Magnetization steps of spins 1/2 on a ring of 19 with second-neighbour bonds

All 19 sites have spin s = 1/2. H = Σ J Sᵢ·Sⱼ over 38 bonds:
J = 1 on the path 1–2–…–19, 1–3, 1–18, 1–19, 2–4, 2–19, 3–5, 4–6, 5–7, 6–8, 7–9, 8–10, 9–11, 10–12, 11–13, 12–14, 13–15, 14–16, 15–17, 16–18, 17–19
Bound the lowest energy E(S) of each total spin. With M the total Sᶻ, which M are provably the ground state's in H − hM?

Bounds on E(S) are rounded outwards (lower ones down, upper ones up), and the largest ε is rounded up. Gaps, steps and percentages come from the printed numbers.

The polarized state has E(19/2) = 38×0.25 = 9.5. A magnon Σ uᵢS⁻ᵢ lowers this by ε if εuᵢ = Σⱼ J sⱼ(uᵢ − uⱼ). Here Σⱼ J sⱼ is 2 on every site, which leads to ε(ε⁹ − 19ε⁸ + (627/4)ε⁷ − (5871/8)ε⁶ + (34181/16)ε⁵ − (127243/32)ε⁴ + (299003/64)ε³ − (26163/8)ε² + (76057/64)ε − 79439/512)² = 0. The largest ε is just under 3.079 (2-fold). Magnons are bosons whose hard cores and SᶻSᶻ repulsion (J > 0) only raise the energy, so E(19/2 − k) ≥ 9.5 − 3.079k, and ε is the saturation field.

For S = 5/2, split H − M into solvable pieces and their symmetry images, whose minima add up to a lower bound. S(A) sums the spins on the sites A, and a ⊗ b → c gives the sizes of two spins and of their sum. M′ is a piece's own M:
  0.5 S₁·S₃ − 0.5M′ is least at 1/2 ⊗ 1/2 → 0: 0.5×(−0.75) − 0.5×0 = −0.375 [19 images]
  0.25 S(1,2,3)² is least at spin 1/2: 0.25×0.75 = 0.1875 [19 images]
Bonds in several pieces get their full J: 2×0.5 = 1 on 1–2, 1–3 (and bonds equivalent by symmetry). The pieces' fields total 2×0.5 = 1 on every site. Subtract the squares' s(s+1) terms, 10.6875. The sum is −19×0.375 + 19×0.1875 − 10.6875 = −14.25, so at M = S, E(S) ≥ −14.25 + S.

A moment bound minimizes ⟨H⟩ requiring only ⟨O†O⟩ ≥ 0 for spin polynomials O of a given degree (at degree 3, scalars and vectors on connected sites), and that S² acts as S(S+1) in the moments used. From degree 2 it also uses two facts about a sector's lowest state: ⟨[H, Sᵢ·Sⱼ×Sₖ]⟩ = 0, and ⟨[O, [H, O]]⟩ ≥ 0 for O = Σ c Sᵢ·Sⱼ. At S = 5/2 the sizes are 9 (<0.1 s), 369 (0.7 s) and 1173 (3 s) moments. Certified bounds on E(S), with the pieces retuned for each S:
S | multiplets | magnons ≥ | pieces ≥ | degree 1 ≥ | degree 2 ≥ | degree 3 ≥ | trial ≤
17/2 | 18 | 6.421 | 6.250 | −2.290 | 6.209 | 6.403 | 6.422
15/2 | 152 | 3.342 | 3.000 | −5.045 | 3.016 | 3.300 | 3.363
13/2 | 798 | 0.263 | −0.250 | −7.476 | 0.080 | 0.400 | 0.582
11/2 | 2907 | −2.816 | −3.500 | −9.583 | −2.531 | −2.196 | −1.889
9/2 | 7752 | −5.895 | −6.750 | −11.365 | −4.776 | −4.466 | −4.117
7/2 | 15,504 | −8.974 | −10.000 | −12.824 | −6.629 | −6.381 | −5.967
5/2 | 23,256 | −12.053 | −11.750 | −13.958 | −8.065 | −7.845 | −7.506
3/2 | 25,194 | −15.132 | −11.875 | −14.768 | −9.012 | −8.791 | −8.455
1/2 | 16,796 | −18.211 | −11.875 | −15.254 | −9.478 | −9.278 | −9.081

Relative to the spectrum's width, about 9.5 + 9.081 = 18.581, the worst gaps to the trial energies are 49% for magnons (at S = 1/2), 23% for pieces (at S = 5/2), 47% for degree 1 (at S = 17/2), 3.6% for degree 2 (at S = 7/2) and 2.2% for degree 3 (at S = 7/2).

M = S is lowest wherever its trial energy − hS is below the lower bound − hS′ of every other spin S′. That proves these steps below saturation:
  M = 1/2 between h = 0 and −8.791 + 9.081 = 0.29
  M = 15/2 between h = 3.363 − 0.4 = 2.963 and 6.421 − 3.363 = 3.058
The widest of these, at 1/19 of the full M, spans 9.4% of the saturation field. The table leaves M = 3/2, 5/2, 7/2, 9/2, 11/2, 13/2 and 17/2 undecided.